Lehmann's and Ritz's bounds from two functions for a Hulthén potential with exponential terms

(a) A particle in three dimensions has H = −∇² + V with V = −4/(e^r − 1) − 6e^(−r) (ħ²/2m = 1). E₀ < E₁ < … are its levels among s states. Enclose E₀ and E₁ with 2 × 2 matrices.
(b) As in (a), with V = −6/(e^r − 1) − 6e^(−r).
(c) As in (a), with V = −10/(e^r − 1) − 6e^(−r).

Bounds, including those on roots, are rounded outwards (lower ones down, upper ones up). Percentage gaps come from the rounded numbers as printed.

(a) On u = rψ, with u(0) = 0, H acts as −u″ + Vu. Put z = 1 − e^(−r) ∈ (0, 1), so that z′ = 1 − z and V = −4/z − 2 + 6z.

Let E₂ mean the edge of the continuum if there is no third level. The Hulthén potential V₀ = −9/z has levels eₙ = −(9 + (n + 1)²)²/(2n + 2)² while (n + 1)² < 9, and a continuum from −9. Since
  z(V − V₀ − 179/20) = 5 − 219z/20 + 6z² = 6(z − 73/80)² + 13/3200 ≥ 0
min–max gives E₂ ≥ −9 + 179/20 = −1/20 > −1/16.

Put K = H + 1/16, and take χ₁ = φ = z e^(−r/4) and χ₂ = zφ. Then Kχ₁ = (−5/(2z) − 7/2 + 6z)φ and Kχ₂ = (−2/z + 3 − 7z + 6z²)φ. Averaging over the normalized φ², ⟨zⁿ⁺¹⟩/⟨zⁿ⟩ = 2(n + 3)/(2n + 7), so ⟨1/z²⟩ = 15/8, ⟨1/z⟩ = 5/4, ⟨z⟩ = 6/7, ⟨z²⟩ = 16/21, ⟨z³⟩ = 160/231 and ⟨z⁴⟩ = 640/1001. Then
  A₁₁ = (χ₁, Kχ₁) = ⟨−5/(2z) − 7/2 + 6z⟩ = −25/8 − 7/2 + 36/7 = −83/56
  A₁₂ = (χ₁, Kχ₂) = ⟨−2/z + 3 − 7z + 6z²⟩ = −5/2 + 3 − 6 + 32/7 = −13/14
  A₂₂ = (χ₂, Kχ₂) = ⟨−2 + 3z − 7z² + 6z³⟩ = −2 + 18/7 − 16/3 + 320/77 = −20/33
  B₁₁ = (Kχ₁, Kχ₁) = ⟨25/(4z²) + 35/(2z) − 71/4 − 42z + 36z²⟩ = 375/32 + 175/8 − 71/4 − 36 + 192/7 = 1629/224
  B₁₂ = (Kχ₁, Kχ₂) = ⟨5/z² − 1/(2z) − 5 + 55z/2 − 63z² + 36z³⟩ = 75/8 − 5/8 − 5 + 165/7 − 48 + 1920/77 = 1311/308
  B₂₂ = (Kχ₂, Kχ₂) = ⟨4/z² − 12/z + 37 − 66z + 85z² − 84z³ + 36z⁴⟩ = 15/2 − 15 + 37 − 396/7 + 1360/21 − 640/11 + 23040/1001 = 197/78
and the overlaps are S = [[1, 6/7], [6/7, 16/21]]. A is negative definite, with determinant 233/6468.

Write E = −1/16 − s. Ritz's det(A + sS) = 0 is 176s² − 928s + 233 = 0, with roots of at least 5 and 0.26. Lehmann's det(B + sA) = 0 is 533104s² − 3639196s + 3692835 = 0, with roots of at most 5.59 and 1.24. The latter is Ritz's method for 1/K on the vectors Kχ, and gives lower bounds on E₀ and E₁, since K has no third negative level.

So −5.66 ≤ E₀ ≤ −5.06 and −1.31 ≤ E₁ ≤ −0.32, gaps of 12% and 20% of the numerical spacing. The uncertified numerical values are −5.466 and −0.501.

(b) Put z = 1 − e^(−r) ∈ (0, 1), so that z′ = 1 − z and V = 6z − 6/z.

The Hulthén potential V₀ = −11/z has levels eₙ = −(11 + (n + 1)²)²/(2n + 2)² while (n + 1)² < 11, and a continuum from −11. Since
  z(V − V₀ − 219/20) = 5 − 219z/20 + 6z² = 6(z − 73/80)² + 13/3200 ≥ 0
min–max gives E₂ ≥ −100/9 + 219/20 = −29/180 > −1/5.

Put K = H + 1/5, and take χ₁ = φ = z e^(−r) and χ₂ = zφ. Then Kχ₁ = (−3/z − 19/5 + 6z)φ and Kχ₂ = (−2/z + 4 − 44z/5 + 6z²)φ. Averaging over the normalized φ², ⟨zⁿ⁺¹⟩/⟨zⁿ⟩ = (n + 3)/(n + 5), so ⟨1/z²⟩ = 6, ⟨1/z⟩ = 2, ⟨z⟩ = 3/5, ⟨z²⟩ = 2/5, ⟨z³⟩ = 2/7 and ⟨z⁴⟩ = 3/14. Then
  A₁₁ = (χ₁, Kχ₁) = ⟨−3/z − 19/5 + 6z⟩ = −6 − 19/5 + 18/5 = −31/5
  A₁₂ = (χ₁, Kχ₂) = ⟨−2/z + 4 − 44z/5 + 6z²⟩ = −4 + 4 − 132/25 + 12/5 = −72/25
  A₂₂ = (χ₂, Kχ₂) = ⟨−2 + 4z − 44z²/5 + 6z³⟩ = −2 + 12/5 − 88/25 + 12/7 = −246/175
  B₁₁ = (Kχ₁, Kχ₁) = ⟨9/z² + 114/(5z) − 539/25 − 228z/5 + 36z²⟩ = 54 + 228/5 − 539/25 − 684/25 + 72/5 = 1627/25
  B₁₂ = (Kχ₁, Kχ₂) = ⟨6/z² − 22/(5z) − 4/5 + 986z/25 − 378z²/5 + 36z³⟩ = 36 − 44/5 − 4/5 + 2958/125 − 756/25 + 72/7 = 26346/875
  B₂₂ = (Kχ₂, Kχ₂) = ⟨4/z² − 16/z + 256/5 − 472z/5 + 3136z²/25 − 528z³/5 + 36z⁴⟩ = 24 − 32 + 256/5 − 1416/25 + 6272/125 − 1056/35 + 54/7 = 12494/875
and the overlaps are S = [[1, 3/5], [3/5, 2/5]]. A is negative definite, with determinant 1842/4375.

Write E = −1/5 − s. Ritz's det(A + sS) = 0 is 175s² − 1880s + 1842 = 0, with roots of at least 9.65 and 1.09. Lehmann's det(B + sA) = 0 is 161175s² − 2519230s + 8679557 = 0, with roots of at most 10.51 and 5.13.

So −10.71 ≤ E₀ ≤ −9.85 and −5.33 ≤ E₁ ≤ −1.29, gaps of 9.8% and 46% of the numerical spacing. The uncertified numerical values are −10.081 and −1.347.

(c) Put z = 1 − e^(−r) ∈ (0, 1), so that z′ = 1 − z and V = −10/z + 4 + 6z.

The Hulthén potential V₀ = −13/z has levels eₙ = −(13 + (n + 1)²)²/(2n + 2)² while (n + 1)² < 13, and a continuum from −13. Since
  z(V − V₀ − 62/5) = 3 − 42z/5 + 6z² = 6(z − 7/10)² + 3/50 ≥ 0
min–max gives E₂ ≥ −121/9 + 62/5 = −47/45 > −5/4.

Put K = H + 5/4, and take χ₁ = φ = z e^(−3r/2) and χ₂ = zφ. Then Kχ₁ = (−6/z − 1 + 6z)φ and Kχ₂ = (−2/z + 2 − 7z + 6z²)φ. Averaging over the normalized φ², ⟨zⁿ⁺¹⟩/⟨zⁿ⟩ = (n + 3)/(n + 6), so ⟨1/z²⟩ = 10, ⟨1/z⟩ = 5/2, ⟨z⟩ = 1/2, ⟨z²⟩ = 2/7, ⟨z³⟩ = 5/28 and ⟨z⁴⟩ = 5/42. Then
  A₁₁ = (χ₁, Kχ₁) = ⟨−6/z − 1 + 6z⟩ = −15 − 1 + 3 = −13
  A₁₂ = (χ₁, Kχ₂) = ⟨−2/z + 2 − 7z + 6z²⟩ = −5 + 2 − 7/2 + 12/7 = −67/14
  A₂₂ = (χ₂, Kχ₂) = ⟨−2 + 2z − 7z² + 6z³⟩ = −2 + 1 − 2 + 15/14 = −27/14
  B₁₁ = (Kχ₁, Kχ₁) = ⟨36/z² + 12/z − 71 − 12z + 36z²⟩ = 360 + 30 − 71 − 6 + 72/7 = 2263/7
  B₁₂ = (Kχ₁, Kχ₂) = ⟨12/z² − 10/z + 28 − 17z − 48z² + 36z³⟩ = 120 − 25 + 28 − 17/2 − 96/7 + 45/7 = 1501/14
  B₂₂ = (Kχ₂, Kχ₂) = ⟨4/z² − 8/z + 32 − 52z + 73z² − 84z³ + 36z⁴⟩ = 40 − 20 + 32 − 26 + 146/7 − 15 + 30/7 = 253/7
and the overlaps are S = [[1, 1/2], [1/2, 2/7]]. A is negative definite, with determinant 425/196.

Write E = −5/4 − s. Ritz's det(A + sS) = 0 is 7s² − 168s + 425 = 0, with roots of at least 21.126 and 2.873. Lehmann's det(B + sA) = 0 is 85s² − 2632s + 7431 = 0, with roots of at most 27.823 and 3.143.

So −29.073 ≤ E₀ ≤ −22.376 and −4.393 ≤ E₁ ≤ −4.123, gaps of 33% and 1.3% of the numerical spacing. The uncertified numerical values are −24.7683 and −4.2827.